The Neumann gap of a polyomino of 13 squares

· A · · · ·
B C D E · ·
F G H I J K
L M · · · ·

With ∂ψ/∂n = 0 on the boundary of these 13 unit squares, the continuum −∇² has λ₁ = 0. Bound λ₂. Where does the comparison with a graph lose?

Bounds are rounded outwards (lower ones down, upper ones up). Widths come from the printed bounds.

Let m be the mean of ψ on a square. Over adjacent pairs, Σ(m − m′)² ≤ ∫|∇ψ|², and the variance within the squares is at most ∫|∇ψ|²/π². Adding the variances between and within them gives 1/λ₂ ≤ 1/a + 1/π², where a is the gap of the squares' graph Laplacian.

Dropping BF, DH, EI and LM leaves a tree. Join every pair of squares by its path. By Cauchy–Schwarz, 13/a is at most the largest total length of the paths through one link.

link | smaller side | sizes | each side's summed distances to it | total length
CG | ABCDE | 5, 8 | 5, 14 | 5×8 + 8×5 + 5×14 = 150
GH | HIJK | 4, 9 | 6, 14 | 4×9 + 9×6 + 4×14 = 146
HI | IJK | 3, 10 | 3, 23 | 3×10 + 10×3 + 3×23 = 129
IJ | JK | 2, 11 | 1, 33 | 2×11 + 11×1 + 2×33 = 99
CD | DE | 2, 11 | 1, 24 | 2×11 + 11×1 + 2×24 = 81
FG | FL | 2, 11 | 1, 21 | 2×11 + 11×1 + 2×21 = 75
JK | K | 1, 12 | 0, 44 | 12 + 44 = 56
DE | E | 1, 12 | 0, 35 | 12 + 35 = 47
FL | L | 1, 12 | 0, 32 | 12 + 32 = 44
AC | A | 1, 12 | 0, 26 | 12 + 26 = 38
BC | B | 1, 12 | 0, 26 | 12 + 26 = 38
GM | M | 1, 12 | 0, 23 | 12 + 23 = 35

So a ≥ 13/150 and λ₂ ≥ 0.0859. The full Laplacian has the diagonal (1, 2, 4, 3, 2, 3, 4, 3, 3, 2, 1, 2, 2). With 0.228 taken off it, the pivots are 0.772, 1.77, 1.91, 2.25, 1.33, 1.99, 2.12, 1.20, 0.081, −10.5, 0.867, 1.12, 0.0080. Only J's is negative, so a > 0.228 and λ₂ ≥ 0.222. From above, try a bilinear ψ with these corner values:

  ·  −6  −7   ·   ·   ·   ·
 −9  −7  −4   3   6   ·   ·
 −9  −8  −3   4  11  21  24
−10  −9  −5   4  13  21  24
−10  −9  −9   ·   ·   ·   ·

Summed from A to M, ∫|∇ψ|² = (28 + 16 + 100 + 300 + 220 + 12 + 136 + 394 + 394 + 496 + 54 + 6 + 64)/6 = 370, ∫ψ² = (1306 + 2458 + 1138 + 150 + 1402 + 2922 + 1474 + 196 + 2500 + 10048 + 18252 + 3252 + 2332)/36 = 2635/2 and ∫ψ = 1/2. Without its mean, ψ gives λ₂ ≤ 0.281. On triangles of diameter h, Crouzeix–Raviart elements with Liu's correction, and conforming linear ones, give these lower and upper bounds:

h | edges | lower | upper | width/upper | time
1 | 88 | 0.240 | 0.281 | 15% | 9 ms
1/2 | 332 | 0.251 | 0.267 | 6.0% | 20 ms
1/4 | 1288 | 0.2561 | 0.2620 | 2.3% | 30 ms
1/8 | 5072 | 0.2578 | 0.2602 | 0.92% | 0.2 s (also bounding λ₃ to λ₆)

Test each step on an accurate normalized trial state, of energy 0.2590 (uncertified). Its Σ(m − m′)² is 0.227, which is 88% of that energy. Its means carry 98.0% of the norm, and their Rayleigh quotient on the graph is 0.232, against a ≈ 0.228. The largest jumps in m are 0.24 at IJ, 0.22 at HI, 0.17 at GH and 0.16 at JK.